Zero-point energy of FTeBr with the exact kinetic energy

In FTeBr, let ρ₁ and ρ₂ be the vectors from the central Te to F and Br, in units of 1.921 and 2.494 Å, and θ the angle between them. Put uᵢ = 1/|ρᵢ|, zᵢ = 1 − uᵢ and d = cos θ + 0.14. With the commonest isotopes and the centre of mass removed, in cm⁻¹,

H = −0.2404∇₁² − 0.03434∇₂² − (0.1875∇₁ + 0.1444∇₂)² + V₁ + V₂ + (0.2404u₁² + 0.03434u₂²)(61500d² + 8600d³) + W,
V₁ = 328000z₁² − 447000z₁³ + 20000000z₁⁶,
V₂ = 297000z₂² − 515000z₂³ + 50000000z₂⁶,
W = 38000z₁z₂ + 1500z₁u₁d + 2800z₂u₁d.

The potential was fitted to B3LYP/def2-TZVPP gradients near equilibrium, except for the sixth powers, which were added to keep each Vᵢ above most of its quadratic term. The rounded numbers define H. Bound the lowest of its levels E₀ ≤ E₁ ≤ … with zero angular momentum. All claims are about this model, not about experiment.

Bounds, including any figure marked "at least", are rounded outwards (lower ones down, upper ones up), and the coefficients of inequalities in the safe direction. Gaps and percentages come from the printed bounds.

Three steps lead to a solvable operator below H. The term with the sum of gradients is the central Te atom's kinetic energy, which is nonnegative and is dropped. By Sturm's theorem V₁ ≥ 268000z₁² and V₂ ≥ 244000z₂². And completing squares, 38000z₁z₂ ≥ −12000z₁² − 30100z₂², 1500z₁u₁d ≥ −1510z₁² − 1550·0.2404u₁²d² and 2800z₂u₁d ≥ −5270z₂² − 1550·0.2404u₁²d²; the bend on the other bond is lowered by the same 3100d², to match.

At zero angular momentum ψ depends only on the lengths ρᵢ and on c = cos θ, and on ρ₁ρ₂ψ each −∇ᵢ² acts as −∂²/∂ρᵢ² + uᵢ²L², with L² = −∂_c(1 − c²)∂_c. What is left therefore separates, since both bonds see the same angular operator L² + 58400d² + 8600d³. Its lowest levels λ are at least 238.49, 715.85 and 1191.99, as found in Legendre polynomials with the potential among high degrees replaced by its minimum.

Each bond is then a Kratzer problem k(−∂²/∂ρ² + λu²) + Dz², with levels D(1 − g/n²) for g = D/k and n = v + ½ + √(g + λ + ¼), v = 0, 1, …. For Te–F, k = 0.2404 and D = 268000 − 12000 − 1510 = 254490, so g ≈ 1058610 and the lowest has n − √g ≈ 0.616012 and an energy of at least 304.46. For Te–Br, k = 0.03434 and D = 244000 − 30100 − 5270 = 208630, so g ≈ 6075420 and the lowest has n − √g ≈ 0.548429 and an energy of at least 92.8. Adding the two bonds' energies at the same λ, for quanta (v₁, v₂, angular), gives E₀ ≥ 397.26 from (0, 0, 0), E₁ ≥ 528.12 from (0, 0, 1), E₂ ≥ 566.33 from (0, 1, 0) and E₃ ≥ 658.55 from (0, 0, 2) (300 ms).

That bound on E₀ is 103.7 under the best upper bound below, or 21% of E₀. In the best trial state below (uncertified), the central atom's kinetic energy accounts for 48.2 of it, the lowered stretching curves for 38.0 and the cross terms for 15.5; the other 2 is gained by relaxing the state.

Temple's inequality needs a bound on E₁ above E₀ ≈ 500.9, and 528.12 leaves a margin of only 27. Call the separable operator H₀. The levels of H₀ + t(H − H₀) rise with t, so a lower bound at one t holds at all larger t, and for H. If at some t a level's Ritz value is under the known bound on the next, Lehmann's method bounds that level and all lower ones from below. Starting from the separable state (0, 1, 0), with 520 functions (23 s):

t | known | Ritz value of the level beneath, at this t | new bounds
0.26 | E₂ ≥ 566.33 | 559.6 | E₁ ≥ 559.6

Now take ρ₁^1092.2 exp(−1091ρ₁) ρ₂^2321.4 exp(−2320ρ₂) (1 − cos θ)^126(1 + cos θ)^95 times a polynomial in ρ₁, ρ₂ and cos θ. All integrals are rational multiples of its norm (3.5 s). The Ritz energy ε is an upper bound, and with E₁ ≥ 559.6 and the variance σ², Temple's lower bound is ε − σ²/(559.6 − ε), provided that the denominator is positive.

degree | functions | ε | σ² | Temple's bound | gap/E₀
0 | 1 | 502.4 | 900.2 | 486.6 | 3.2%
2 | 10 | 501.1 | 150.1 | 498.4 | 0.54%
4 | 35 | 500.932 | 1.905 | 500.899 | 0.0066%
6 | 84 | 500.93045 | 0.01932 | 500.93011 | 6.8×10⁻⁵%
8 | 165 | 500.930435 | 0.0002076 | 500.930431 | 8.0×10⁻⁷%

So 500.930431 ≤ E₀ ≤ 500.930435 for FTeBr. The harmonic frequencies of this H are 601.32, 258.90 and 144.16, and half their sum, 502.19, is too high by at least 1.2. The best state has ⟨z₁⟩ = 0.00200, ⟨z₂⟩ = 0.000903 and ⟨d⟩ = −0.00072, uncertified.

Gaps and ratios use the printed bounds unless stated. Intermediate decimals and uncertified values are each rounded from full precision. The final lower bound is the row of degree 8.